Weighted clusters for the mixed-spin (1/2, 3/2) Heisenberg model on the dice lattice

Spins 1/2 (A sites) and 3/2 (B sites) sit on the infinite dice lattice (the dual of the tiling 3.6.3.6). Its 2D cell has three sites (A, B1, B2), and B1(1,0) is B1 shifted by (1,0) cells. Each cell's six bonds are equivalent, with J = 1: A–B1, A–B1(1,0), A–B1(0,1), A–B2, A–B2(−1,0), A–B2(0,−1).
H = Σ J Sᵢ·Sⱼ counts each bond once, with ħ = 1. Bound the ground-state energy per site, e.

Bounds are rounded outwards (lower ones down, upper ones up), and a tiny safety margin can shift even round values. Gaps and percentages come from the printed numbers.

Let c be the mean of ⟨S·S⟩ over the bonds. Then e = 2c. Adding angular momenta shows 6c ≥ −5 on a six-arm star (A, B1, B2, B1(1,0), B1(0,1), B2(−1,0), B2(0,−1)). Multiplying by 1/3 gives e ≥ −1.6667.

Any state bounds e from above. These repeat a unit along the given cell vectors, perhaps with commuting or disjoint gates on top, so that interval arithmetic can evaluate them on the infinite lattice.
optimized unit | repeated by | e ≤
three unentangled spins | (1,0) (0,1) | −1.5 + 10⁻⁶
three spins with 6 commuting gates exp(−iθSᶻSᶻ), one a bond, in local axes | (1,0) (0,1) | −1.6496
one 10-site and one 8-site cluster | (2,−2) (1,2) | −1.5954
one 10-site and one 8-site cluster joined by six 2-site gates | (3,−3) (1,1) | −1.6231

For Anderson's cluster bound, spread one cell's total coupling, 6 for c, over the matching terms in a cluster, to make an operator W. Averaged over its symmetry copies, ⟨W⟩ = 3e in the ground state, so e ≥ λ/3 for its lowest eigenvalue λ. The weights can be tuned, and other terms added with weights that cancel over equivalent places, since neither changes that average. These are six of 36 clusters tried with tuned weights, each the best trade-off of bound and simplicity in its size range, except VI, picked as a weaker contrast:
I, A with two of its six neighbours: A, B2(−1,0), B2(0,−1)
II, A with three of its six neighbours: A, B2, B2(−1,0), B2(0,−1)
III, A with five of its six neighbours: A, B1, B2(−1,0), B2(0,−1), B1(1,0), B1(0,1)
IV, A with its six neighbours: A, B1, B2, B1(1,0), B1(0,1), B2(−1,0), B2(0,−1)
V, A with its six neighbours and two further sites: A, B1, B2(−1,0), B2(0,−1), B2, B1(1,0), B1(0,1), A(1,−1), A(−1,1)
VI, a hexagon with three of its 13 neighbours: A, B1, A(−1,0), B1(−1,1), A(−1,1), B1(0,1), A(0,1), A(0,−1), A(−2,1)

The table has certified lower bounds on e, with the number of free weights in brackets. The gap is from a row's best bound to the best trial state's energy, relative to that energy's magnitude, 1.6496.
cluster | sites | bonds | equal weights | tuned weights | added pair terms | added four-site terms | gap | seconds
I | 3 | 2 | −2.0001 | none free | none free | not run | 21% | <0.1
II | 4 | 3 | −1.8334 | none free | none free | none free | 11% | <0.1
III | 6 | 5 | −1.7001 | −1.7001 (2) | −1.7001 (8) | −1.7001 (19) | 3.1% | 0.1
IV | 7 | 6 | −1.6667 | none free | none free | none free | 1.0% | 0.1
V | 9 | 10 | −1.7833 | −1.6667 (2) | −1.6667 (8) | not run | 1.0% | 3
VI | 9 | 9 | −2.0802 | −1.9691 (1) | −1.9576 (2) | −1.9574 (3) | 19% | 0.5
The 7 sites of IV beat the 9 of VI by 0.2907.

Number the sites of IV from 1 to 7. Equal weights put 1 for c on 1–2, 1–3, 1–4, 1–5, 1–6, 1–7. For total Sᶻ = 13/2, 15/2, 17/2, 19/2, W's lowest levels are −5.0000, −5.0000, −5.0000, 4.5000, and no other sector goes below the least of them. Interval Cholesky factorization proves W ≥ −5.0001, so e ≥ −1.6667.

No cluster here improves on the −1.6667 worked out above. So −1.6667 ≤ e ≤ −1.6496, which is 0.1496 to 0.1667 below the unentangled state's −1.5. Quantum Monte Carlo on 972 sites at temperature 1/20 gives an uncertified −1.6556 ± 0.0003, 65% of the way from the lower bound to the upper.